A quantum Hall bilayer at total filling 2/3 of the n = 3 Landau level, with softened Coulomb repulsion

Spin-polarized electrons, half in each of two infinite planes, are confined to the n = 3 Landau level, at total filling ν = 2/3, with no tunnelling. Lengths are in magnetic lengths ℓ, and energies in e²/ℓ. The Coulomb law is softened over a length 1.5. The pair potential is v(r) = 1/√(r² + 2.25), with transform v̂(k) = 2π exp(−1.5k)/k. The level's form factor is F = 1 − (3/2)x + (3/8)x² − (1/48)x³, with x = k². Between the layers it is v_o = v(√(r² + d²)), for separations d = 0.2, 0.8 and 2. We bound ε, the least interaction energy per particle less the uniform mean field, in this projected model.

Bounds are rounded outwards: lower ones and their terms down, and upper ones (the trial states' energies) up. Gaps and percentages come from the printed numbers.

A particle has on average aₘ ≥ 0 partners of relative angular momentum m in its own layer, and bₘ ≥ 0 in the other. The guiding centres Rⱼ have three nonnegative structure factors s = ⟨|Σⱼσⱼ exp(ik·Rⱼ)|²⟩/N, averaged over angles. In s₊, σ = 1 and the mean density's peak is removed; in s₋, σ = ±1 by layer; and in sₓ, σ flips the layer. With [f] = ∫s f exp(−x/2) dx, x = k² and Laguerre's Lₘ(x),

aₘ = 2/3 − 2(−1)ᵐ + ([Lₘ]₊ + [Lₘ]₋)/2, bₘ = 2/3 + ([Lₘ]₊ − [Lₘ]₋)/2, [Lₘ]ₓ = (−1)ᵐ(2 − bₘ).

The last relation holds because swapping a pair's labels is, by the statistics, swapping its positions. Likewise aₘ = 0 for even m. With U_± = F²(v̂ ± v̂_o)/(8π), ε = ε₀ + ([U₊]₊ + [U₋]₋)/2, where ε₀ = −½∫(U₊ + U₋) exp(−x/2) dx = −0.157678, rounded down. Since s ≥ 0, any W ≤ U has [W] ≤ [U], and any Y ≥ 0 has [Y] ≥ 0. A certificate is a W whose moment the constraints bound from below. Interval arithmetic proves each inequality for all x > 0.

d = 0.2. No short certificate was found that gains much.

d = 0.8. No short certificate was found that gains much.

d = 2.
W₊ = 0.000138L₀ + 0.0001175L₂ + 0.0000095L₄ + 0.000069L₅ + 0.000094L₆ + 0.000052L₇ = 0.00048 − 0.001546x + 0.0033665x²/2 − 0.004428x³/6 + 0.0035845x⁴/24 − 0.001725x⁵/120 + 0.000458x⁶/720 − 0.000052x⁷/5040 ≤ U₊
W₋ = 0.000137L₀ + 0.0001165L₂ + 0.0000085L₄ + 0.000069L₅ + 0.000094L₆ + 0.000052L₇ = 0.000477 − 0.00154x + 0.0033595x²/2 − 0.004424x³/6 + 0.0035835x⁴/24 − 0.001725x⁵/120 + 0.000458x⁶/720 − 0.000052x⁷/5040 ≤ U₋

x | 0.5 | 0.8 | 2 | 4.7 | 5.2 | 7 | 10.7 | 15
U₊ | 0.02127 | 0.00009 | 0.01171 | 0.00002 | 0.00067 | 0.00572 | 0.00327 | 0.01093
W₊ | 0.00004 | −7×10⁻⁷ | 0.00019 | 0.00002 | 0.00025 | 0.00234 | 0.00309 | −0.00682
U₋ | 0.00722 | 0.00004 | 0.00713 | 0.00002 | 0.00054 | 0.00496 | 0.00303 | 0.01049
W₋ | 0.00004 | −9×10⁻⁷ | 0.00019 | 0.00002 | 0.00025 | 0.00234 | 0.00302 | −0.00738

So [W₊]₊ + [W₋]₋ = 0.000946 − 0.00096ν + 0.000001b₀ + 0.000001b₂ + 0.000001b₄ + 0.000138a₅ + 0.000104a₇, and ε ≥ −0.15768 + 0.00015 = −0.15753.

Upper bounds come from Hartree–Fock states. In a coherent one every electron is in the layers' even superposition, and in a staggered one each layer has its own shifted copy of the pattern.

State | d = 0.2 | d = 0.8 | d = 2
coherent uniform occupation | −0.10493 | −0.1024 | −0.0942
coherent stripes | −0.15156 (period 7.2) | −0.1481 (period 7.2) | −0.1367 (period 7.2)
coherent triangular Wigner crystal | −0.15128 (of holes) | −0.1481 (of holes) | −0.1370 (of holes)
coherent triangular crystal of 2-particle bubbles | −0.15222 (of holes) | −0.1489 (of holes) | −0.1376 (of holes)
coherent triangular crystal of 3-particle bubbles | −0.15374 (of holes) | −0.1502 (of holes) | −0.1386 (of holes)
coherent triangular crystal of 4-particle bubbles | −0.15205 (of holes) | −0.1487 (of holes) | −0.1373 (of holes)
coherent triangular crystal of 5-particle bubbles | −0.14755 (of holes) | −0.1444 (of holes) | −0.1339 (of holes)
staggered stripes | −0.15100 (period 14.1) | −0.1461 (period 7.8) | −0.1460 (period 7.3)
staggered triangular Wigner crystal | −0.14678 | −0.1464 | −0.1456
staggered square Wigner crystal | −0.14828 | −0.1475 | −0.1460
staggered square crystal of 2-particle bubbles | −0.14830 | −0.1482 | −0.1482

Optimized lower bounds follow, first from the pair constraints up to a given m, and last with one group of them left out.

Constraints | d = 0.2 | d = 0.8 | d = 2 | Time
s ≥ 0 alone | −0.15768 | −0.1577 | −0.1577 | –
m ≤ 1 | −0.15768 | −0.1577 | −0.1577 | 0.2 s
m ≤ 3 | −0.15768 | −0.1577 | −0.1577 | 0.1 s
m ≤ 5 | −0.15768 | −0.1577 | −0.1577 | 0.2 s
m ≤ 7 | −0.15766 | −0.1576 | −0.1576 | 0.4 s
m ≤ 11 | −0.15766 | −0.1576 | −0.1575 | 0.6 s
m ≤ 15 | −0.15766 | −0.1576 | −0.1575 | 1.0 s
m ≤ 19 | −0.15765 | −0.1576 | −0.1575 | 1.6 s
m ≤ 19 without the statistics' zeros | −0.15766 | −0.1576 | −0.1575 | –
m ≤ 18 without aₘ ≥ 0 | −0.15766 | −0.1577 | −0.1577 | –
m ≤ 19 without bₘ ≥ 0 | −0.15767 | −0.1576 | −0.1575 | –
m ≤ 19 without sₓ ≥ 0 | −0.15765 | −0.1576 | −0.1575 | –

With gaps relative to the best trial energy:
At d = 0.2, −0.15765 ≤ ε ≤ −0.15374 (2.5%).
At d = 0.8, −0.1576 ≤ ε ≤ −0.1502 (4.9%).
At d = 2, −0.1575 ≤ ε ≤ −0.1482 (6.3%).

The first amplitudes at the relaxations' optima are uncertified, and 0 means under 0.0005. They're left out for d = 0.2.

m | 0 | 1 | 2 | 3 | 4 | 5 | 6 | 7
pseudopotential Vₘ in a layer | 0.296 | 0.268 | 0.251 | 0.237 | 0.224 | 0.212 | 0.201 | 0.190
d = 0.8, Vₘ across | 0.284 | 0.259 | 0.243 | 0.229 | 0.217 | 0.206 | 0.195 | 0.185
d = 0.8, aₘ | 0 | 1.88 | 0 | 0.27 | 0 | 0 | 0 | 0
d = 0.8, bₘ | 0 | 0.63 | 0 | 2.83 | 0 | 1.47 | 0 | 0.57
d = 2, Vₘ across | 0.241 | 0.226 | 0.214 | 0.203 | 0.194 | 0.185 | 0.177 | 0.169
d = 2, aₘ | 0 | 1.90 | 0 | 0.26 | 0 | 0 | 0 | 0
d = 2, bₘ | 0 | 0.61 | 0 | 2.91 | 0.21 | 0.72 | 0 | 2.05